Sturmian bounds for He₈H₈²³⁺ as an octagonal prism

Nuclei 1–8 (charge 1) are at height z = 0.3, 0.65 from the z axis, at azimuths 0°, 45°, …, 315°; nuclei 9–16 (charge 2) are at height z = −0.3, 0.65 from the z axis, at azimuths 0°, 45°, …, 315°. They are held fixed. An electron in ℝ³, at distances r₁, …, r₁₆ from them, has H = −½Δ − 1/r₁ − … − 1/r₈ − 2/r₉ − … − 2/r₁₆ in atomic units. We enclose its ground energy E.

Bounds are rounded outwards (lower ones down, upper ones up), and the ratios Mv/v up for E's lower bound and down for its upper one. Gaps and percentages of −E come from the printed bounds.

The point group C₈v makes the sites within {1–8} and {9–16} equivalent. The table gives the distances Rᵢⱼ, the potential of the other charges Zⱼ, and ⟨H⟩ (rounded up) in each nucleus's own 1s orbital. Distances, overlaps and matrices are shown rounded, but used unrounded.
site | to 1–8 | to 9–16 | Σ Zⱼ/Rᵢⱼ | 1s energy
1 | 0.497 (×2), 0.919 (×2), 1.20 (×2), 1.3 | 0.6, 0.779 (×2), 1.10 (×2), 1.34 (×2), 1.43 | 25.1 | −17.2
9 | 0.6, 0.779 (×2), 1.10 (×2), 1.34 (×2), 1.43 | 0.497 (×2), 0.919 (×2), 1.20 (×2), 1.3 | 25.5 | −24.1
Site 9 gives E ≤ −24.1, and merging all 24 units of charge gives E ≥ −288.

In the inner product of −½Δ + k²/2, k/rᵢ = Σₙ Pᵢₙ/n, where Pᵢₙ projects on the n² Sturmians of shell n about site i (hydrogen orbitals, all with exponent k). So H ≥ −k²/2 exactly when K = Σ ZᵢPᵢₙ/n is at most k (Birman–Schwinger). Past shell N, replacing 1/n by 1/(N+1) raises K and gives a lower bound on E, while replacing it by 0 gives an upper bound. As Σₙ Pᵢₙ = 1, either leaves a finite matrix.

For N = 1, K ≤ 12 + ½Σ ZᵢPᵢ₁, and that sum's nonzero eigenvalues are those of Mᵢⱼ = S(Rᵢⱼ)Zⱼ, with the overlap S(R) = (1+kR)e^(−kR). For a positive v, the top one lies between the least and greatest (Mv)ᵢ/vᵢ (Collatz–Wielandt). At k = 13.2, S(0.497) = 0.011, S(0.6) = 0.0032 and the rest are under 0.0005. Here are M, with its columns summed over equivalent sites, and a v:
M | 1–8 | 9–16 | v | Mv/v
1 | 1.021 | 0.008 | 1 | 1.030
9 | 0.004 | 2.043 | 1 | 2.047
So K ≤ 12 + 2.047/2 ≤ 13.2, and E ≥ −87.12.
For the upper bound, K ≥ Σ ZᵢPᵢ₁. At k = 4.3, S(0.497) = 0.370, S(0.6) = 0.271, S(0.779) = 0.152, S(0.919) = 0.095, S(1.10) = 0.051, S(1.20) = 0.035, S(1.3) = 0.025, S(1.34) = 0.021 and S(1.43) = 0.015. Here are M, with its columns summed over equivalent sites, and a v:
M | 1–8 | 9–16 | v | Mv/v
1 | 2.025 | 1.471 | 1 | 4.966
9 | 0.735 | 4.049 | 2 | 4.416
So K reaches 4.416 ≥ 4.3, and E ≤ −9.245.

More shells, with k tuned, give these bounds in interval arithmetic. Only functions invariant under C₈v are needed, as the ground state is positive.
N | functions | tail 24/(N+1) | lower | upper | gap/(−E) | time
1 | 2 | 12 | −84.9 | −9.5 | 250% | 20 ms
2 | 8 | 8 | −45.4 | −15.8 | 98% | 10 ms
3 | 20 | 6 | −34.2 | −21.6 | 42% | 10 ms
4 | 40 | 24/5 | −31.2 | −26.2 | 17% | 20 ms
6 | 112 | 24/7 | −30.32 | −29.82 | 1.7% | 30 ms
8 | 240 | 8/3 | −30.26 | −30.15 | 0.36% | 80 ms
12 | 728 | 24/13 | −30.234 | −30.208 | 0.086% | 0.5 s
16 | 1632 | 24/17 | −30.229 | −30.217 | 0.040% | 3.0 s
17 | 1938 | 4/3 | −30.2275 | −30.2181 | 0.031% | 4.3 s
From N = 8 to 17 the gap falls like N^−3.3. The upper bound passes site 9's −24.1 by N = 4. An uncertified Ritz calculation in 588 Gaussians gives −30.2208.

A cut only misprices the weight beyond it. Here, uncertified, are the N = 17 trial state's weights ⟨Pᵢₙ⟩ in percent, the Gaussians' ⟨1/rᵢ⟩ = −∂E/∂Zᵢ, and the same derivative of the N = 2 lower bound.
site | n=1 | 2 | 3 | 4 | 5 | 6 | n>6 | ⟨1/rᵢ⟩ | at N=2
1 | 1.8 | 9.1 | 22.1 | 28.4 | 21.3 | 11.3 | 6.0 | 1.22 | 2.91
9 | 7.0 | 17.2 | 24.7 | 23.8 | 16.6 | 7.7 | 3.0 | 1.52 | 3.71
So ⟨−½Δ⟩ ≈ −30.22 + 8×1.22 + 16×1.52 ≈ 3.9. Cutting only some sites from 12 shells to 2 drops the lower bound from −30.24 to −36.52 for {9–16} (21% of −E) and −33.95 for {1–8} (12%).

Multiplying every length by t, at N = 12, with the nuclear repulsion U ≥ 304.4/t:
t | E | gap/(−E) | E + U at least
0.25 | [−91.668, −91.655] | 0.014% | 1125
0.5 | [−54.175, −54.159] | 0.030% | 554
0.75 | [−38.720, −38.700] | 0.052% | 367
1 | [−30.234, −30.208] | 0.086% | 274
1.25 | [−24.857, −24.825] | 0.13% | 218
1.5 | [−21.143, −21.101] | 0.20% | 181
2 | [−16.348, −16.279] | 0.42% | 135
E rises with t (Lieb–Simon), so each row's lower bound holds out to the next, starting from −288 at t = 0. That keeps E + U above He⁺'s −2 for all t ≤ 2.